Weighted clusters for the spin-1/2 Heisenberg model in a field on a bond-depleted pyrochlore lattice, J = (1, 1, 1), h = 2

Spins 1/2 sit on an infinite pyrochlore lattice with 1/3 of its bonds removed. Its 3D cell has four sites (A, B1, B2, C), and B2(1,0,0) is B2 shifted by (1,0,0) cells. Each cell's eight bonds form three symmetry classes:
class 1, J₁ = 1: B1–B2, B1–B2(1,0,0) (making chains)
class 2, J₂ = 1: A–B1, A–B1(0,−1,1), A–B2, A–B2(1,−1,1) (making sheets)
class 3, J₃ = 1: A–C, A–C(0,1,0) (making chains)
H = Σ J Sᵢ·Sⱼ − h Σ Sᶻᵢ counts each bond once, with h = 2 and ħ = 1. Bound the ground-state energy per site, e.

Bounds are rounded outwards (lower ones down, upper ones up), and the levels in the term-by-term sum down; a tiny safety margin can shift even round values. Unless stated otherwise, gaps and percentages come from the printed numbers.

Let c₁, c₂, c₃ be the means of ⟨S·S⟩ over each class and m(A), m(B), m(C) those of ⟨Sᶻ⟩ over each letter's sites. Then e = 0.5 c₁ + c₂ + 0.5 c₃ − 0.5 m(A) − m(B) − 0.5 m(C). Let each bond take the field (1/3)|J| from an A site, 0.5 |J| from a B site and |J| from a C site. One bond splits by its total Sᶻ, with levels −0.75, 0.25, −0.25, 0.75 in class 1; −0.25 ± √(0.5² + (1/12)²), −1/6, 2/3 in class 2; −0.25 ± √(13/36), −5/12, 11/12 in class 3. Term by term, e ≥ −(1/2) × 0.75 − 0.7569 − (1/2) × 0.851 = −1.5574.

Any state bounds e from above. These repeat a unit along the given cell vectors, perhaps with commuting or disjoint gates on top, so that interval arithmetic can evaluate them on the infinite lattice.
optimized unit | repeated by | e ≤
four unentangled spins | (1,0,0) (0,1,0) (0,0,1) | −0.75 + 10⁻⁶
four spins with 8 commuting gates exp(−iθSᶻSᶻ), one a bond, in local axes | (1,0,0) (0,1,0) (0,0,1) | −0.8607
one 16-site cluster | (1,1,0) (1,−1,2) (1,−1,0) | −0.8359
one 16-site cluster joined by four 4-site gates | (1,1,0) (1,−1,2) (1,−1,0) | −0.8713

For Anderson's cluster bound, spread one cell's total couplings, 2 for c₁, 4 for c₂, 2 for c₃, −2 for m(A), −4 for m(B) and −2 for m(C), over the matching terms in a cluster, to make an operator W. Averaged over its symmetry copies, ⟨W⟩ = 4e in the ground state, so e ≥ λ/4 for its lowest eigenvalue λ. The weights can be tuned, and other terms added with weights that cancel over equivalent places, since neither changes that average. These are six of 50 clusters tried with tuned weights, each the best trade-off of bound and simplicity in its size range, except V, picked as a weaker contrast:
I, a triangle with three of its eight neighbours: A, B1, B2, C(0,1,0), B1(0,−1,1), B2(1,−1,1)
II, a triangle with four of its eight neighbours and one further site: A, B1, B2, C(0,1,0), C, A(0,1,0), B1(0,−1,1), B2(1,−1,1)
III, a triangle with six of its eight neighbours and one further site: A, B1, B2, C(0,1,0), C, A(0,1,0), B1(0,−1,1), B2(1,−1,1), A(0,1,−1), A(−1,1,−1)
IV, a triangle with its eight neighbours and one further site: A, B1, B2, C(0,1,0), C, A(0,1,−1), A(−1,1,−1), B1(−1,0,0), B2(1,0,0), A(0,−1,0), B1(0,−1,1), B2(1,−1,1)
V, a decagon with two of its 18 neighbours: A, B2, B1(−1,0,0), A(−1,0,0), C(−1,0,0), A(−1,−1,0), B2(0,−2,1), B1(0,−2,1), A(0,−1,0), C, A(−1,1,−1), A(0,−2,1)
VI, a triangle with its eight neighbours and three further sites: A, B1, B2, C(0,1,0), C, A(0,1,−1), A(−1,1,−1), B1(−1,0,0), B2(1,0,0), A(0,−1,0), B1(0,−1,1), B2(1,−1,1), B2(0,1,−1), B1(−1,1,−1)

The table has certified lower bounds on e, with the number of free weights in brackets. The gap is from a row's best bound to the best trial state's energy, relative to that energy's magnitude, 0.8713.
cluster | sites | bonds by class | equal weights | tuned weights | added pair terms | added three-site terms | gap | seconds
I | 6 | 2+4+1 | −0.9485 | −0.9485 (3) | −0.9485 (7) | −0.9485 (16) | 8.9% | 0.5
II | 8 | 2+4+3 | −1.0331 | −0.9055 (7) | −0.9055 (19) | −0.9055 (56) | 3.9% | 0.6
III | 10 | 2+6+3 | −1.0074 | −0.8831 (9) | −0.8822 (23) | −0.8818 (61) | 1.2% | 6
IV | 12 | 4+8+3 | −0.9617 | −0.8812 (12) | −0.8795 (32) | −0.8791 (87) | 0.90% | 43
V | 12 | 2+8+4 | −0.9373 | −0.9199 (2) | −0.9199 (4) | −0.9198 (5) | 5.6% | 2
VI | 14 | 5+10+3 | −0.9705 | −0.8812 (15) | −0.8793 (51) | not run | 0.92% | 57
On IV, tuned weights close 89% of the gap from −0.9617, added pair terms 1.9% and added three-site terms 0.44%. The 10 sites of III beat the 12 of V by 0.038.

Number the sites of IV from 1 to 12. Each row's terms share its weight evenly.
for | terms | equal weight | mean in a ground state of that W | tuned weight
c₁ | 2–3 | 0.5 | −0.011 | 1.038
c₁ | 2–9, 3–8 | 1 | 0.214 | 0.564
c₁ | 11–12 | 0.5 | 0.250 | 0.398
c₂ | 1–2, 1–3 | 1 | −0.212 | 2.01
c₂ | 1–11, 1–12 | 1 | −0.321 | 0.956
c₂ | 2–6, 3–7 | 1 | −0.524 | 0.91
c₂ | 6–9, 7–8 | 1 | −0.409 | 0.124
c₃ | 1–4 | 2/3 | −0.344 | 0.352
c₃ | 1–5 | 2/3 | −0.401 | 1.003
c₃ | 5–10 | 2/3 | 0.208 | 0.645
m(A) | 1 | −0.5 | −0.357 | −1.103
m(A) | 6, 7 | −1 | −0.213 | −0.549
m(A) | 10 | −0.5 | 0.494 | −0.348
m(B) | 2, 3 | −4/3 | 0.300 | −3.328
m(B) | 8, 9 | −4/3 | 0.403 | −0.334
m(B) | 11, 12 | −4/3 | 0.479 | −0.338
m(C) | 4 | −1 | 0.472 | −0.042
m(C) | 5 | −1 | 0.451 | −1.958
Equal weights let m(A) be −0.357 on site 1 but 0.494 on the equivalent site 10. Tuning gives these two terms the weights −1.1 and −0.35, and both means become −0.317 in a mixture of the tuned W's lowest states. For total Sᶻ = 1, 2, 3, 4, 5, W's lowest levels are −3.5066, −3.5248, −3.5248, −3.5152, −3.4859, and no other sector goes below the least of them. With these rounded weights, interval Cholesky factorization proves W ≥ −3.5249, so e ≥ −0.8813. The table's −0.8812 comes from a separate certificate, with the weights tuned to seven decimals.

That optimum still tells apart operators that the lattice makes equivalent. Added terms equalize the sets (a), (b) and (c) in turn, each the best of up to four tried, using five of the 20 further free weights.
set | added terms | mean just before its turn | weight
(a) | Sᶻ₁Sᶻ₂, Sᶻ₁Sᶻ₃ | −0.168 | −0.333
(a) | Sᶻ₁Sᶻ₁₁, Sᶻ₁Sᶻ₁₂ | −0.167 | 0.456
(a) | Sᶻ₂Sᶻ₆, Sᶻ₃Sᶻ₇ | −0.168 | 0.126
(a) | Sᶻ₆Sᶻ₉, Sᶻ₇Sᶻ₈ | −0.191 | −0.249
(b) | SˣSˣ + SʸSʸ on 2–5, 3–5 | 0.032 | −0.422
(b) | SˣSˣ + SʸSʸ on 4–11, 4–12 | 0.040 | 0.422
(c) | Sᶻ₂Sᶻ₅, Sᶻ₃Sᶻ₅ | 0.196 | −0.47
(c) | Sᶻ₄Sᶻ₁₁, Sᶻ₄Sᶻ₁₂ | 0.203 | 0.47
The 18 earlier weights are now 1.01, 0.731, 0.259, 2.034, 0.806, 0.971, 0.189, 0.397, 0.953, 0.65, −1.091, −0.563, −0.346, −3.377, −0.386, −0.237, −0.141, −1.859. With this rounding, W ≥ −3.5181, so e ≥ −0.8796, a gain of 0.0017. With unrounded weights, the three steps bring 50%, 31% and 19% of the gain. The table's −0.8795 comes from a separate certificate, with all 32 free weights tuned to seven decimals.

The best lower bound is the table's entry for IV with added three-site terms, whose certificate isn't printed. So −0.8791 ≤ e ≤ −0.8713, which is 0.1213 to 0.1291 below the unentangled state's −0.75. Diagonalizing 16 sites with periods (1,1,0) (1,−1,2) (1,−1,0) gives an uncertified −0.8756.
uncertified mean | optimum of cluster IV | best trial state | difference × coefficient in e
c₁ | 0.2072 | 0.2218 | 0.0073
c₂ | −0.3268 | −0.3283 | −0.0015
c₃ | −0.3109 | −0.3079 | 0.0015
m(A) | −0.3233 | −0.3585 | 0.0176
m(B) | 0.4362 | 0.4483 | −0.0121
m(C) | 0.4519 | 0.4619 | −0.0050
The last column adds up to 0.0078, which is cluster IV's gap.

Retuning cluster IV, without added terms, at other values of h gives these bounds, beside some of its uncertified means:
h | e ≥ | m(A) | m(B) | m(C)
0.5 | −0.5627 | −0.18 | 0.15 | 0.28
1 | −0.6365 | −0.29 | 0.38 | 0.43
1.5 | −0.7569 | −0.32 | 0.43 | 0.45
2.5 | −1.0074 | −0.29 | 0.43 | 0.45
3 | −1.1436 | −0.14 | 0.43 | 0.45
4 | −1.5001 | 0.40 | 0.49 | 0.49
Used as a trial state at another h, the original ground state has energy e + (−0.25 m(A) − 0.5 m(B) − 0.25 m(C))(h − 2), which can't be below that row's bound. Since e ≤ −0.8713, h = 2.5 gives 0.25 m(A) + 0.5 m(B) + 0.25 m(C) ≤ (−1.0074 + 0.8713)/(−0.5) ≤ 0.273 and h = 1 gives 0.25 m(A) + 0.5 m(B) + 0.25 m(C) ≥ (−0.6365 + 0.8713)/1 ≥ 0.234.